Three protons and six neutrons in the 0g9/2 shell with a Gaussian force: bounds on the lowest I = 11/2, T = 3/2 level

Three protons and six neutrons occupy one j = 9/2 orbit, a finite basis of 20 states, as in the simplest model of ⁸⁹Tc on a ⁸⁰Zr core. In MeV,
H = −2 n₀ − 1.25 n₁ − 0.97 n₂ − 0.9 n₃ − 0.49 n₄ − 0.71 n₅ − 0.3 n₆ − 0.8 n₇ − 0.23 n₈ − 2.03 n₉,
where n_J counts the pairs of angular momentum J = 0, …, 9 (isospin 1 for even J, 0 for odd). The pair energies come, scaled and rounded, from an attraction ∝ exp(−r²/μ²) that acts only in even partial waves, with μ = 1 in units of the oscillator length. Bound E, the lowest of the 101 levels with total spin I = 11/2 and isospin T = 3/2.

Bounds are rounded outwards (lower ones down, upper ones up), and the certificate's collected terms down. Gaps and percentages come from the printed numbers.

⟨H⟩ depends only on the mean n_J ≥ 0, so minimizing it under any conditions that every state obeys bounds E from below. There are 9·8/2 = 36 pairs, so E ≥ 36·(−2.03) = −73.08. Written as a sum over pairs, T² fixes Y = n₀ + n₂ + n₄ + n₆ + n₈ at T(T + 1)/2 + 3·9·7/8 = 51/2. Likewise I² fixes X = 2 n₁ + 6 n₂ + 12 n₃ + 20 n₄ + 30 n₅ + 42 n₆ + 56 n₇ + 72 n₈ + 90 n₉ at I(I + 1) + 9·7·j(j + 1) = 143/4 + 6237/4 = 1595. These sum rules give −56.34, at n₀ = 593/36, n₈ = 325/36 and n₉ = 21/2.

The square of the rank-k multipole operator (k = 2, …, 9) can't be negative. Recoupled into pairs, it is G_k = 9 + 2 Σ R_k(J) n_J ≥ 0, with R_k(J) = −10(−1)^J{9/2 9/2 J; 9/2 9/2 k} (a 6j symbol). The isovector one (k ≥ 1) is G′_k = 27 + 2 (Σ_(J even) − 3 Σ_(J odd)) R_k(J) n_J ≥ 0. The SO(5) quasi-spin Casimir gives n₀ = [(9 − v)(17 − v)/4 + t(t + 1) − 15/4]/10 at seniority v and reduced isospin t. State counting allows (v, t) = (3, 3/2), (3, 1/2), (5, 5/2), (5, 3/2) and (5, 1/2), with n₀ = 21/10, 9/5, 17/10, 6/5 and 9/10, and two more, down to 1/5, so 1/5 ≤ n₀ ≤ 21/10.

Of these 19 inequalities the minimum violates ten. Each step imposes the violated one that raises the bound most. Only the closest runners-up are named, and bounds come from the unrounded minima.
1. G₉ = 9 − (92378 n₀ − 75582 n₁ + 50388 n₂ − 27132 n₃ + 11628 n₄ − 3876 n₅ + 969 n₆ − 171 n₇ + 19 n₈ − n₉)/46189 is −23.9 there. Imposing G₉ ≥ 0 gives E ≥ −39.07, at n₀ ≈ 9.30, n₁ ≈ 5.87, n₈ ≈ 16.20 and n₉ ≈ 4.63. In its place, n₀ ≤ 21/10 would give −42.50, G′₃ (which was −33) would give −43.79 and G′₁ (which was −49) would give −46.14.
2. Imposing n₀ ≤ 21/10 gives E ≥ −35.95, at n₀ = 21/10, n₁ ≈ 0.102, n₄ ≈ 19.73, n₈ ≈ 3.67 and n₉ ≈ 10.40. In its place, G₅ (which was −22) would give −36.50, G′₂ (which was −6.4) would give −37.64 and G₃ (which was −32) would give −37.74.
3. G′₂ = 27 + (66 n₀ − 174 n₁ + 43 n₂ − 69 n₃ + n₄ + 57 n₅ − 32 n₆ + 96 n₇ − 12 n₈ − 108 n₉)/33 is −4.11 there. Imposing G′₂ ≥ 0 gives E ≥ −35.08, at n₀ = 21/10, n₁ ≈ 0.0479, n₄ ≈ 19.38, n₇ ≈ 0.669, n₈ ≈ 4.02 and n₉ ≈ 9.78. In its place, G′₁ (which was −48) would give −35.53.
4. G′₁ = 27 − (198 n₀ − 570 n₁ + 174 n₂ − 450 n₃ + 118 n₄ − 234 n₅ + 30 n₆ + 78 n₇ − 90 n₈ + 486 n₉)/99 is −44.9 there. Imposing G′₁ ≥ 0 gives E ≥ −34.99, at n₀ = 21/10, n₁ ≈ 3.30, n₂ ≈ 8.64, n₄ ≈ 3.08, n₇ ≈ 0.431, n₈ ≈ 11.69 and n₉ ≈ 6.77. In its place, G₈ (which was −3.6) would give −35.04.
5. G₃ = 9 − (6006 n₀ + 4550 n₁ + 2093 n₂ − 555 n₃ − 2429 n₄ − 2709 n₅ − 1120 n₆ + 1568 n₇ + 2940 n₈ − 1764 n₉)/3003 is −11.4 there. Imposing G₃ ≥ 0 gives E ≥ −32.71, at n₀ = 21/10, n₁ ≈ 1.23, n₂ ≈ 4.81, n₃ ≈ 2.53, n₄ ≈ 7.93, n₈ ≈ 10.66 and n₉ ≈ 6.75. In its place, G′₉ (which was −3.6) would give −34.28.
6. G₄ = 9 + (2574 n₀ + 1534 n₁ + 39 n₂ − 1041 n₃ − 1051 n₄ − 51 n₅ + 984 n₆ + 664 n₇ − 1116 n₈ + 324 n₉)/1287 is −1.3 there. Imposing G₄ ≥ 0 gives E ≥ −32.68, at n₀ = 21/10, n₁ ≈ 1.10, n₂ ≈ 5.05, n₃ ≈ 2.67, n₄ ≈ 7.15, n₆ ≈ 0.827, n₈ ≈ 10.37 and n₉ ≈ 6.73.
Now all 19 hold, and G₉ is no longer tight. For a certificate, subtract the conditions with rounded multipliers, collect terms, and give all 36 pairs the lowest coefficient:
H ≥ H − 0.7107 (21/10 − n₀) − 0.04419 G′₂ − 0.18 G′₁ − 0.2425 G₃ − 0.0244 G₄ − 1.147 (Y − 51/2) − 0.006422 (X − 1595)
≥ 29.5438 − 1.7285 n₀ − 1.7279 n₁ − 1.7285 n₂ − 1.7280 n₃ − 1.7285 n₄ − 1.6223 n₅ − 1.7285 n₆ − 1.0324 n₇ − 1.7284 n₈ − 1.7284 n₉
≥ 29.5438 − 36·1.7285 ≥ −32.69. The unrounded certificate, which isn't printed, proves the stronger −32.68.
Leaving out one group at a time, the linear program falls to −35.78 without the G′_k, to −34.96 without the odd-rank G_k, to −33.39 without seniority and to −32.71 without the even-rank G_k.

Trial states in this sector bound E from above. One of greatest G₂, with n_J ≈ 1.05, 0.91, 4.90, 1.74, 5.45, 1.39, 5.03, 1.59, 9.08, 4.87, gives E ≤ −27.96. The best I = 11/2, T = 3/2 vector in 1,091 determinants (0.1 s), with n_J ≈ 1.47, 0.92, 4.31, 1.61, 5.25, 1.52, 5.67, 1.63, 8.81, 4.82, gives E ≤ −28.18. The best vector's excess of 4.51 MeV over −32.69 comes from the certificate's terms (multiplier times value in the unrounded state), led by 0.18·7.76 for G′₁ (31%), 0.6961·1.63 for n₇ (25%), 0.2425·3.06 for G₃ (16%), 0.04419·10.4 for G′₂ (10%) and 0.7107·0.630 for (21/10 − n₀) (10%).

For O of the form a†a†a† (T1) or a†a†a (T2), the three-body terms of O†O + OO† ≥ 0 cancel, which leaves 49 matrix conditions on the n_J, of size ≤ 10. Step 6 violates 26, above all T2 at rank 3/2 and isospin 1/2. That one implies 25 n₀ + 15 n₁ − 3 n₂ − 4 n₃ + 3 n₄ + 29 n₅ + 82 n₆ + 18 n₇ − 59 n₈ + 32 n₉ ≥ 0, where step 6 has −264, and this cut alone gives −32.58. With all 49, a minimum (uncertified) has n_J ≈ 2.10, 1.07, 4.42, 1.65, 5.10, 1.07, 4.79, 1.40, 9.09, 5.32.
conditions | E ≥ | gap | time
sum rules | −56.34 | 653% | <1 ms
linear program | −32.68 | 104% | 4 ms
+ T1 | −31.43 | 75% | 50 ms
+ T2 | −30.00 | 42% | 60 ms
Gaps to the upper bound are shares of the 4.31 MeV of binding below −23.87, the mean energy of all T = 3/2 states. So −30.00 ≤ E ≤ −28.18 MeV, with the lower bound from the T2 row, whose own certificate isn't printed.

Nearby spins have these numbers of levels, two lower bounds and upper bound.
I | levels | linear program | + T1, T2 | E ≤
3/2 | 47 | −32.89 | −30.26 | −28.04
5/2 | 66 | −32.86 | −30.22 | −28.24
7/2 | 81 | −32.81 | −30.16 | −28.80
9/2 | 95 | −33.32 | −30.16 | −28.87
11/2 | 101 | −32.68 | −30.00 | −28.18
13/2 | 104 | −32.60 | −29.89 | −28.33
15/2 | 103 | −32.50 | −29.76 | −27.81
17/2 | 98 | −32.39 | −29.61 | −27.93
The lowest T = 3/2 level lies at or below −28.87. Run on all 23 possible spins, listed or not, the linear program leaves I ≤ 39/2 for it, the least bound among the rest being −28.53 at I = 41/2. Adding T1 and T2 leaves I ≤ 23/2, the least bound among the rest being −28.70 at I = 25/2.